Six protons and seven neutrons in the 0f7/2 shell with J = 0 and J = 7 pairing: bounds on the lowest I = 7/2, T = 1/2 level

Six protons and seven neutrons occupy one j = 7/2 orbit, a finite basis of 16 states, as in the simplest model of ⁵³Fe on a ⁴⁰Ca core. In MeV,
H = −n₀ − 0.5 n₇,
where n_J counts the pairs of angular momentum J = 0, …, 7 (isospin 1 for even J, 0 for odd). Bound E, the lowest of the three levels with total spin I = 7/2 and isospin T = 1/2.

After allowing for any numerical error, bounds are rounded outwards (lower ones down, upper ones up). Gaps and percentages come from the printed numbers.

⟨H⟩ depends only on the mean n_J ≥ 0, so minimizing it under any conditions that every state obeys bounds E from below. There are 13·12/2 = 78 pairs, so E ≥ 78·(−1) = −78. Written as a sum over pairs, T² fixes Y = n₀ + n₂ + n₄ + n₆ at T(T + 1)/2 + 3·13·11/8 = 54. Likewise I² fixes X = 2 n₁ + 6 n₂ + 12 n₃ + 20 n₄ + 30 n₅ + 42 n₆ + 56 n₇ at I(I + 1) + 13·11·j(j + 1) = 63/4 + 9009/4 = 2268. These sum rules give −44.000, at n₀ = 32, n₆ = 22 and n₇ = 24.

The square of the rank-k multipole operator (k = 2, …, 7) can't be negative. Recoupled into pairs, it is G_k = 13 + 2 Σ R_k(J) n_J ≥ 0, with R_k(J) = −8(−1)^J{7/2 7/2 J; 7/2 7/2 k} (a 6j symbol). The isovector one (k ≥ 1) is G′_k = 39 + 2 (Σ_(J even) − 3 Σ_(J odd)) R_k(J) n_J ≥ 0. The three holes form pairs too. In a channel of w = 2J + 1 (singlet) or 3(2J + 1) (triplet) states, reordering the operators counts h_J = n_J + w(1 − 2·13/16) ≥ 0 of them, so n₀ ≥ 15/8, n₁ ≥ 15/8, n₂ ≥ 75/8, n₃ ≥ 35/8, n₄ ≥ 135/8, n₅ ≥ 55/8, n₆ ≥ 195/8 and n₇ ≥ 75/8. The SO(5) quasi-spin Casimir gives n₀ = [(13 − v)(9 − v)/4 + t(t + 1) − 3/4]/8 at seniority v and reduced isospin t. State counting allows (v, t) = (1, 1/2) and (3, 1/2), with n₀ = 3 and 15/8, so n₀ ≤ 3.

Of these 22 inequalities the minimum violates 14. Each step imposes the violated one that raises the bound most. Only the closest runners-up are named, and bounds come from the unrounded minima.
1. Imposing n₀ ≤ 3 gives E ≥ −15.000, at n₀ = 3, n₂ = 48/7, n₄ = 309/7 and n₇ = 24. In its place, G₇ (which was −51) would give −21.858, G₅ (which was −56) would give −26.947 and G′₃ (which was −78) would give −27.020.
2. G′₁ = 39 − (126 n₀ − 354 n₁ + 102 n₂ − 234 n₃ + 46 n₄ − 18 n₅ − 42 n₆ + 294 n₇)/63 is −367/3 there. Imposing G′₁ ≥ 0 gives E ≥ −10.540, at n₀ = 3, n₁ ≈ 8.92, n₂ ≈ 20.45, n₆ ≈ 30.55 and n₇ ≈ 15.08. In its place, n₅ ≥ 55/8 would give −11.563, n₆ ≥ 195/8 would give −12.598 and n₃ ≥ 35/8 would give −12.813.
3. Imposing n₅ ≥ 55/8 gives E ≥ −8.758, at n₀ = 3, n₁ ≈ 5.61, n₂ ≈ 20.45, n₅ = 55/8, n₆ ≈ 30.55 and n₇ ≈ 11.52. In its place, G′₂ (which was −42) would give −9.616.
4. Imposing n₃ ≥ 35/8 gives E ≥ −8.353, at n₀ = 3, n₁ ≈ 2.05, n₂ ≈ 20.45, n₃ = 35/8, n₅ = 55/8, n₆ ≈ 30.55 and n₇ ≈ 10.70. In its place, n₄ ≥ 135/8 would give no gain.
5. Imposing n₄ ≥ 135/8 gains nothing, but moves the minimum to n₀ = 3, n₁ ≈ 2.05, n₂ = 649/64, n₃ = 35/8, n₄ = 135/8, n₅ = 55/8, n₆ ≈ 23.98 and n₇ ≈ 10.70.
6. Imposing n₆ ≥ 195/8 gives E ≥ −8.223, at n₀ = 3, n₁ = 83/36, n₂ = 39/4, n₃ = 35/8, n₄ = 135/8, n₅ = 55/8, n₆ = 195/8 and n₇ = 94/9.
Now all 22 hold, and G′₁ is no longer tight. The linear program's multipliers give a certificate, in which no term after the first is negative in this sector. Using Σ n_J = 78,
H = −74/9 + (19/18) (3 − n₀) + (7/27) h₅ + (5/54) h₃ + (7/54) h₄ + (1/3) h₆ + (1/27) (Y − 54) − (1/108) (X − 2268) ≥ −74/9.
Leaving out one group at a time, the linear program falls to −8.779 without the hole pairs and to −8.618 without seniority, and can spare the G′_k, the even-rank G_k or the odd-rank G_k.

Trial states in this sector bound E from above. The one of seniority 1, with n_J ≈ 3.00, 2.00, 9.44, 4.67, 17.00, 7.33, 24.56, 10.00, gives E ≤ −7.999. One of greatest G₂, with n_J ≈ 2.62, 2.29, 10.08, 4.45, 16.92, 6.88, 24.38, 10.37, gives E ≤ −7.811. The best I = 7/2, T = 1/2 vector in 16 determinants (20 ms), with n_J ≈ 2.96, 2.09, 9.59, 4.61, 16.98, 7.14, 24.48, 10.17, gives E ≤ −8.045. The best vector's excess of 0.178 MeV over −8.223 comes from the certificate's terms (multiplier times value in the unrounded state), led by (7/27)·0.263 for h₅ (38%), (19/18)·0.0380 for (3 − n₀) (23%), (1/3)·0.102 for h₆ (19%), (5/54)·0.235 for h₃ (12%) and (7/54)·0.101 for h₄ (7%). The other 1% is rounding.

For O of the form a†a†a† (T1) or a†a†a (T2), the three-body terms of O†O + OO† ≥ 0 cancel, which leaves 37 matrix conditions on the n_J, of size ≤ 8. Step 6 satisfies them all, so they gain nothing.
conditions | E ≥ | gap | time
sum rules | −44.000 | 3222% | <1 ms
linear program | −8.223 | 16% | 3 ms
+ T1 | −8.223 | 16% | 30 ms
+ T2 | −8.223 | 16% | 60 ms
Gaps to the upper bound are shares of the 1.116 MeV of binding below −6.929, the mean energy of all T = 1/2 states. So −8.223 ≤ E ≤ −8.045 MeV.

Adding ⟨H⟩ ≤ −8.04 and extremizing each n_J encloses its mean in the true lowest state.
J | linear program | + T1, T2
0 | 2.82 to 3.00 | 2.82 to 3.00
1 | 1.87 to 2.58 | 1.87 to 2.47
2 | 9.37 to 9.93 | 9.37 to 9.93
3 | 4.37 to 5.17 | 4.37 to 5.17
4 | 16.87 to 17.37 | 16.87 to 17.35
5 | 6.87 to 7.58 | 6.87 to 7.58
6 | 24.37 to 24.79 | 24.37 to 24.77
7 | 10.08 to 10.45 | 10.08 to 10.45
An average state of this isospin has n₀ = 27/14, so the lowest one has at least 1.4 times as many J = 0 pairs.